Is Seidl's plan optimal for four electrons with a softened Coulomb repulsion?

On a continuous line, the unit cells from x = 0 to 11 have constant densities ρ = A 0.6, B 0.4, C 0.2, D 0.2, E 0.3, F 0.6, G 0.6, H 0.5, J 0.3, K 0.1, L 0.2. Pairs at distance d repel with w = 1/√(d² + 12.25). V is the least mean repulsion of any plan, a joint distribution of the 4 positions with density ρ.

Bounds on V are rounded outwards (lower ones down, upper ones up), and percentages come from the printed numbers. Numbers after “at least” are rounded down, and those after “within” up, as is the constant κ.

With ∫xρ = 20 and ∫x²ρ ≈ 135.53, the mean d² of a pair is at most (2/3)(135.53 − 400/4) ≈ 23.7, which would need a fixed centre of mass. As w is falling and convex in d², V ≥ 1.000.

The running totals of ρ are 0.6, 1, 1.2, 1.4, 1.7, 2.3, 2.9, 3.4, 3.7, 3.8, 4. Seidl's plan puts particles where they reach t, t + 1, t + 2 and t + 3, for t uniform in (0, 1), moving linearly through
t | positions | repulsion, at the unrounded positions
0 | 0, 2, 5.5, 7.2 | 1.145
0.2 | 0.33, 3, 5.83, 7.6 | 1.155
0.3 | 0.5, 3.5, 6, 7.8 | 1.161
0.4 | 0.67, 4, 6.17, 8 | 1.168
0.6 | 1, 4.67, 6.5, 8.67 | 1.153
0.7 | 1.25, 5, 6.67, 9 | 1.151
0.8 | 1.5, 5.17, 6.83, 10 | 1.100
0.9 | 1.75, 5.33, 7, 10.5 | 1.084
1 | 2, 5.5, 7.2, 11 | 1.069
Integrating over t gives V ≤ 1.138896. The plan would be optimal if w were convex in d, but w is concave below d ≈ 2.47. The tangent at d = 4.46 stays under w down to 0, and using it on that stretch makes w convex and gives V ≥ 1.115420. The two differ because neighbours come within 1.67.

A plan on cell centres becomes a continuous one, with the same distances, when all particles slide together across their cells. This one gives V ≤ 1.1390:
probability | cells | d | repulsion, rounded
0.2 | ACGH | 2, 6, 7, 4, 5, 1 | 0.2481 + 0.1440 + 0.1278 + 0.1881 + 0.1638 + 0.2747 = 1.1465
0.1 | ADGH | 3, 6, 7, 3, 4, 1 | 0.2169 + 0.1440 + 0.1278 + 0.2169 + 0.1881 + 0.2747 = 1.1684
0.1 | ADHH | 3, 7, 7, 4, 4, 0 | 0.2169 + 0.1278 + 0.1278 + 0.1881 + 0.1881 + 0.2857 = 1.1344
0.2 | AEGJ | 4, 6, 8, 2, 4, 2 | 0.1881 + 0.1440 + 0.1145 + 0.2481 + 0.1881 + 0.2481 = 1.1309
0.1 | BEGJ | 3, 5, 7, 2, 4, 2 | 0.2169 + 0.1638 + 0.1278 + 0.2481 + 0.1881 + 0.2481 = 1.1928
0.1 | BFFK | 4, 4, 8, 0, 4, 4 | 0.1881 + 0.1881 + 0.1145 + 0.2857 + 0.1881 + 0.1881 = 1.1526
0.2 | BFFL | 4, 4, 9, 0, 5, 5 | 0.1881 + 0.1881 + 0.1036 + 0.2857 + 0.1638 + 0.1638 = 1.0931

For a lower bound, take any plan and round each coordinate up or down at random, independently and without bias, to a mesh of spacing h. That adds a variance of h²/6 on average, so if w″ ≤ κ the repulsion rises by at most κh²/6 for each pair, or κh² in all. Here w″ peaks at d² = 18.375, and κ = 0.00473 suffices. Whatever the plan, each cell's weight goes equally to its ends, giving node occupations m. So for any potential u on the nodes, the rounded plan costs at least the mesh bound, Σmu + min(repulsion − Σu), minimized over all their configurations. For h = 1, with an optimal u rounded:
x = 0, 1, 2, 3, 4, 5, 6, 7, 8, 9, 10, 11: m = 0.3, 0.5, 0.3, 0.2, 0.25, 0.45, 0.6, 0.55, 0.4, 0.2, 0.15, 0.1; u = 0.0734, 0.1332, 0.191, 0.2163, 0.243, 0.2652, 0.2587, 0.2364, 0.184, 0.1174, 0.0534, 0
Rounded down, Σmu is 0.7596 and the minimum is 0.37175, with particles at 1, 5, 6 and 10.

Finer meshes, with upper bounds from sliding plans across cells of side h (the best of which stands for V in gap/V), give
h | nodes | mesh bound | κh², rounded up | V ≥ | V ≤ | gap/V | time
1 | 12 | 1.1313 | 0.0048 | 1.1265 | 1.1390 | 1.1% | 0.02 s
1/2 | 23 | 1.1341 | 0.0012 | 1.1329 | 1.1361 | 0.28% | 0.02 s
1/4 | 45 | 1.13482 | 0.00030 | 1.13452 | 1.13526 | 0.065% | 0.1 s
1/8 | 89 | 1.134968 | 0.000074 | 1.134894 | 1.135078 | 0.016% | 1 s

In the finest mesh plan, particles can coincide, and the centre of mass has variance 0.29, against 0.63 in Seidl's. A particle's mean distance to its nearest neighbour, by its cell, is (uncertified)
cell | A | B | C | D | E | F | G | H | J | K | L
Seidl's plan | 2.94 | 3.65 | 2.33 | 2.49 | 1.92 | 1.71 | 1.79 | 1.75 | 2.08 | 2.75 | 3.49
mesh plan | 3.40 | 2.96 | 1.52 | 2.98 | 1.74 | 0.63 | 1.41 | 0.74 | 2.42 | 3.89 | 4.17

The best of these bounds are 1.134894 ≤ V ≤ 1.135078, so Seidl's plan is too high by at least 0.33%. Changing the range in w = 1/√(d² + s), and taking the better of the mesh h = 1/8 and the bounds from Seidl's plan:
s | V ≥ | V ≤ | Seidl's plan | which is
1 | 1.6765 | 1.6766 | 1.6766 | optimal, as the tangent at d = 1.28 leaves w unchanged at all its distances
4 | 1.44103 | 1.44143 | 1.44143 | within 0.028%, but not proved optimal
30.25 | 0.861917 | 0.861991 | 0.867605 | too high by at least 0.65%
110.25 | 0.52330 | 0.52333 | 0.52562 | too high by at least 0.43%